Weighted clusters for the spin-1/2 Heisenberg model on the tungsten carbide net

Spins 1/2 sit on the infinite tungsten carbide net (trigonal-prismatic sites). Its 3D cell has two sites (A1, A2), and A2(−1,0,0) is A2 shifted by (−1,0,0) cells. Each cell's six bonds are equivalent, with J = 1: A1–A2, A1–A2(−1,0,0), A1–A2(0,1,0), A1–A2(0,0,1), A1–A2(−1,0,1), A1–A2(0,1,1).
H = Σ J Sᵢ·Sⱼ counts each bond once, with ħ = 1. Bound the ground-state energy per site, e.

Bounds are rounded outwards (lower ones down, upper ones up), and a tiny safety margin can shift even round values. Gaps and percentages come from the printed numbers.

Let c be the mean of ⟨S·S⟩ over the bonds. Then e = 3c. Adding angular momenta shows 6c ≥ −2 on a six-arm star (A1, A2, A2(−1,0,0), A2(0,1,0), A2(0,0,1), A2(−1,0,1), A2(0,1,1)). Multiplying by 0.5 gives e ≥ −1.0000.

Any state bounds e from above. These repeat a unit along the given cell vectors, perhaps with commuting or disjoint gates on top, so that interval arithmetic can evaluate them on the infinite lattice.
optimized unit | repeated by | e ≤
two unentangled spins | (1,0,0) (0,1,0) (0,0,1) | −0.75 + 10⁻⁶
two spins with 6 commuting gates exp(−iθSᶻSᶻ), one a bond, in local axes | (1,0,0) (0,1,0) (0,0,1) | −0.8848
one 16-site cluster | (2,2,0) (1,−1,0) (0,1,2) | −0.8307
one 16-site cluster joined by four 4-site gates | (2,2,0) (1,−1,0) (0,1,2) | −0.8689

For Anderson's cluster bound, spread one cell's total coupling, 6 for c, over the matching terms in a cluster, to make an operator W. Averaged over its symmetry copies, ⟨W⟩ = 2e in the ground state, so e ≥ λ/2 for its lowest eigenvalue λ. The weights can be tuned, and other terms added with weights that cancel over equivalent places, since neither changes that average. These are six of 48 clusters tried with tuned weights, each the best trade-off of bound and simplicity in its size range, except V, picked as a weaker contrast:
I, A1 with four of its six neighbours: A1, A2(−1,0,0), A2(0,1,0), A2(−1,0,1), A2(0,1,1)
II, A1 with its six neighbours: A1, A2, A2(−1,0,0), A2(0,1,0), A2(0,0,1), A2(−1,0,1), A2(0,1,1)
III, A1 with its six neighbours and two further sites: A1, A2, A2(−1,0,0), A2(0,1,0), A2(0,0,1), A2(−1,0,1), A2(0,1,1), A1(0,0,1), A1(0,0,−1)
IV, a square with nine of its 15 neighbours: A1, A2, A1(1,0,0), A2(0,0,1), A1(0,−1,0), A2(0,1,0), A2(1,1,0), A2(0,1,1), A2(1,1,1), A2(1,0,0), A2(−1,0,0), A2(1,0,1), A2(−1,0,1)
V, A1 with its six neighbours and six further sites: A1, A2, A2(−1,0,0), A2(0,1,0), A2(0,0,1), A2(−1,0,1), A2(0,1,1), A1(1,0,0), A1(−1,0,0), A1(0,1,0), A1(0,−1,0), A1(1,1,0), A1(−1,−1,0)
VI, a square with eleven of its 15 neighbours and one further site: A1, A2, A1(1,0,0), A2(0,0,1), A1(0,−1,0), A2(0,1,0), A2(1,1,0), A2(0,1,1), A2(1,1,1), A1(1,1,0), A1(0,−1,1), A1(0,−1,−1), A2(1,0,0), A2(−1,0,0), A2(1,0,1), A2(−1,0,1)

The table has certified lower bounds on e, with the number of free weights in brackets. The gap is from a row's best bound to the best trial state's energy, relative to that energy's magnitude, 0.8848.
cluster | sites | bonds | equal weights | tuned weights | added pair terms | added four-site terms | gap | seconds
I | 5 | 4 | −1.1251 | none free | none free | none free | 27% | <0.1
II | 7 | 6 | −1.0001 | none free | none free | none free | 13% | <0.1
III | 9 | 12 | −1.1007 | −1.0001 (1) | −1.0001 (2) | −1.0001 (3) | 13% | 0.1
IV | 13 | 14 | −1.0284 | −0.9907 (3) | −0.9463 (15) | not run | 7.0% | 1
V | 13 | 18 | −1.1837 | −0.9992 (1) | −0.9884 (4) | −0.9882 (21) | 12% | 3
VI | 16 | 20 | −1.0453 | −0.9878 (5) | −0.9459 (26) | not run | 6.9% | 23
On VI, tuned weights close 36% of the gap from −1.0453 and added pair terms 26%.

Number the sites of IV from 1 to 13. Each row's terms share its weight evenly.
for | terms | equal weight | mean in a ground state of that W | tuned weight
c | 1–2, 1–4, 2–3, 3–4 | 12/7 | −0.279 | 2.2
c | 1–6, 1–8, 3–7, 3–9 | 12/7 | −0.343 | 1.8
c | 1–11, 1–13, 3–10, 3–12 | 12/7 | −0.343 | 1.9
c | 2–5, 4–5 | 6/7 | −0.468 | 0.1
Equal weights let c be −0.468 on 2–5 but −0.279 on the equivalent 1–2. Tuning gives these two terms the weights 0.050 and 0.55, and both means become −0.330 in a mixture of the tuned W's lowest states. For total Sᶻ = 3/2, 5/2, 7/2, 9/2, 11/2, W's lowest levels are −1.9816, −1.9816, −1.9816, −1.9291, −0.3458, and no other sector goes below the least of them. With these rounded weights, interval Cholesky factorization proves W ≥ −1.9816, so e ≥ −0.9908. The table's −0.9907 comes from a separate certificate, with the weights tuned to seven decimals.

That optimum still tells apart operators that the lattice makes equivalent. Added terms equalize the set below, the best of up to four tried, using five of the twelve further free weights.
added terms | mean beforehand | weight
S·S on 1–3 | 0.182 | −2.057
S·S on 1–5, 3–5 | 0.231 | 0
S·S on 2–6, 2–7, 4–8, 4–9 | 0.238 | 0.619
S·S on 2–10, 2–11, 4–12, 4–13 | 0.238 | 0.622
S·S on 6–7, 8–9 | 0.232 | 0.05
S·S on 6–11, 7–10, 8–13, 9–12 | 0.250 | 0.766
The four earlier weights are now 1.634, 2.186, 2.18, 0. With this rounding, W ≥ −1.9068, so e ≥ −0.9534, a gain of 0.0374. The table's −0.9463 comes from a separate certificate, with all 15 free weights tuned to seven decimals.

The best lower bound is the table's entry for VI with added pair terms, whose certificate isn't printed. So −0.9459 ≤ e ≤ −0.8848, which is 0.1348 to 0.1959 below the unentangled state's −0.75. Quantum Monte Carlo on 1024 sites at temperature 1/40 gives an uncertified −0.9025 ± 0.0002, 71% of the way from the lower bound to the upper.